Eight protons in the 0k17/2 shell with a 1/r repulsion: bounds on the lowest I = 11 level

Eight protons occupy one j = 17/2 orbit, a finite basis of 18 states. In MeV,
H = 2 n₀ + 1.78 n₂ + 1.62 n₄ + 1.51 n₆ + 1.44 n₈ + 1.39 n₁₀ + 1.37 n₁₂ + 1.38 n₁₄ + 1.46 n₁₆,
where n_J counts the pairs of angular momentum J = 0, 2, …, 16. The pair energies are the matrix elements of 1/r between oscillator orbitals, scaled and rounded. Bound E, the lowest of the 74 levels with total spin I = 11.

Bounds are rounded outwards (lower ones down, upper ones up), and the certificate's collected terms down. Gaps and percentages come from the printed numbers.

⟨H⟩ depends only on the mean n_J ≥ 0, so minimizing it under any conditions that every state obeys bounds E from below. There are 8·7/2 = 28 pairs, so E ≥ 28·1.37 = 38.36. Written as a sum over pairs, I² fixes X = 6 n₂ + 20 n₄ + 42 n₆ + 72 n₈ + 110 n₁₀ + 156 n₁₂ + 210 n₁₄ + 272 n₁₆ at I(I + 1) + 8·6·j(j + 1) = 132 + 3876 = 4008. These sum rules give 38.516, at n₁₀ = 180/23 and n₁₂ = 464/23.

The square of the rank-k multipole operator (k = 2, …, 17) can't be negative. Recoupled into pairs, it is G_k = 8 + 2 Σ R_k(J) n_J ≥ 0, with R_k(J) = −18{17/2 17/2 J; 17/2 17/2 k} (a 6j symbol). With v particles unpaired (the seniority), the quasi-spin Casimir gives n₀ = (8 − v)(12 − v)/36. The levels divide into 6 with v = 4, 27 with v = 6 and 41 with v = 8, so n₀ ≤ 8/9.

Of these 17 inequalities the minimum violates five. Each step imposes the violated one that raises the bound most. Only the closest runners-up are named, and bounds come from the unrounded minima.
1. G₂ = 8 + (6460 n₀ + 5749 n₂ + 4195 n₄ + 2050 n₆ − 290 n₈ − 2285 n₁₀ − 3251 n₁₂ − 2360 n₁₄ + 1360 n₁₆)/3230 is −17.8 there. Imposing G₂ ≥ 0 gives E ≥ 39.723, at n₈ ≈ 6.06, n₁₀ ≈ 14.79 and n₁₆ ≈ 7.15. In its place, G₁₂ (which was −5.6) would give 38.762, G₁₃ (which was −3.1) would give 38.599 and G₆ (which was −3.8) would give 38.573.
2. G₁₄ ≈ 8 + 2 n₀ − 0.7307 n₂ + 0.0619 n₄ + 0.518 n₆ − 0.6431 n₈ − 0.4883 n₁₀ − 0.0918 n₁₂ − 0.0053 n₁₄ − 0.0001 n₁₆ is −3.12 there. Imposing G₁₄ ≥ 0 gives E ≥ 39.748, at n₆ ≈ 1.09, n₈ ≈ 13.22, n₁₄ ≈ 11.52 and n₁₆ ≈ 2.17. In its place, G₄ (which was −0.72) would give 39.733, G₅ (which was −9.3) would give 39.727 and G₁₃ (which was −1.1) would give 39.724.
3. G₄ = 8 + (14212 n₀ + 9229 n₂ + 763 n₄ − 5474 n₆ − 5126 n₈ + 935 n₁₀ + 5489 n₁₂ + 440 n₁₄ − 6256 n₁₆)/7106 is −3.57 there. Imposing G₄ ≥ 0 gives E ≥ 39.752, at n₆ ≈ 2.02, n₈ ≈ 4.67, n₁₀ ≈ 12.34, n₁₄ ≈ 3.40 and n₁₆ ≈ 5.57. In its place, G₁₅ (which was −1.1) would give 39.749.
4. G₅ ≈ 8 − 2 n₀ − 0.983 n₂ + 0.4206 n₄ + 0.8345 n₆ + 0.0042 n₈ − 0.7209 n₁₀ − 0.0181 n₁₂ + 0.707 n₁₄ − 0.9303 n₁₆ is −1.97 there. Imposing G₅ ≥ 0 gives E ≥ 39.757, at n₆ ≈ 2.36, n₈ ≈ 4.73, n₁₀ ≈ 11.43, n₁₄ ≈ 4.32 and n₁₆ ≈ 5.16.
Now all 17 hold, and G₁₄ is no longer tight. For a certificate, subtract the conditions with rounded multipliers, collect terms, and give all 28 pairs the lowest coefficient:
H ≥ H − 0.0901 G₂ − 0.0136 G₄ − 0.00262 G₅ + 0.000107 (X − 4008)
≥ −1.27942 + 1.79784 n₀ + 1.60518 n₂ + 1.50255 n₄ + 1.46560 n₆ + 1.46559 n₈ + 1.46560 n₁₀ + 1.46691 n₁₂ + 1.46560 n₁₄ + 1.46557 n₁₆
≥ −1.27942 + 28·1.46557 ≥ 39.756. The unrounded certificate, which isn't printed, proves the stronger 39.757.
Leaving out one group at a time, the linear program falls to 38.775 without the even-rank G_k and to 39.752 without the odd-rank G_k, and can spare seniority.

Trial states in this sector bound E from above. One of greatest G₂, with n_J ≈ 0.24, 1.87, 2.79, 3.05, 3.07, 2.93, 2.72, 3.87, 7.48, gives E ≤ 41.385. The best I = 11 vector in 974 determinants (0.1 s), with n_J ≈ 0.01, 0.26, 1.18, 2.69, 4.54, 5.47, 5.18, 3.67, 5.02, gives E ≤ 40.058. The best vector's excess of 0.302 MeV over 39.756 comes from the certificate's terms (multiplier times value in the unrounded state), led by 0.0901·1.66 for G₂ (50%), 0.0136·3.66 for G₄ (16%), 0.03698·1.18 for n₄ (14%), 0.13961·0.265 for n₂ (12%) and 0.00262·4.38 for G₅ (4%).

For O of the form a†a†a† (T1) or a†a†a (T2), the three-body terms of O†O + OO† ≥ 0 cancel, which leaves 46 matrix conditions on the n_J, of size ≤ 9. Step 4 violates 26, above all T2 at rank 9/2. That one implies 69 n₀ + 12 n₂ + 59 n₆ + 8 n₈ − 24 n₁₀ + 89 n₁₂ − 7 n₁₄ − 33 n₁₆ ≥ 0, where step 4 has −298, and this cut alone gives 39.763. With all 46, a minimum (uncertified) has n_J ≈ 0.00, 0.15, 0.97, 2.58, 4.45, 6.58, 5.42, 2.37, 5.48.
conditions | E ≥ | gap | time
sum rules | 38.516 | 359% | <1 ms
linear program | 39.757 | 70% | 2 ms
+ T1 | 39.893 | 38% | 20 ms
+ T2 | 39.983 | 17% | 70 ms
Gaps to the upper bound are shares of the 0.429 MeV of binding below 40.487, the mean energy of all states. So 39.983 ≤ E ≤ 40.058 MeV, with the lower bound from the T2 row, whose own certificate isn't printed.

Nearby spins have these numbers of levels, two lower bounds and upper bound.
I | levels | linear program | + T1, T2 | E ≤
7 | 61 | 39.765 | 39.998 | 40.059
8 | 77 | 39.763 | 39.995 | 40.062
9 | 70 | 39.761 | 39.991 | 40.061
10 | 83 | 39.759 | 39.987 | 40.049
11 | 74 | 39.757 | 39.983 | 40.058
12 | 84 | 39.754 | 39.978 | 40.045
13 | 74 | 39.752 | 39.973 | 40.034
14 | 80 | 39.749 | 39.967 | 40.038
A further trial vector, of unrestricted spin, puts the ground state at or below 39.729. Run on all 40 possible spins, listed or not, the linear program leaves 20 ≤ I ≤ 40 for it, the least bound among the rest being 39.730 at I = 19. Adding T1 and T2 leaves I = 38 or 40, the least bound among the rest being 39.732 at I = 37.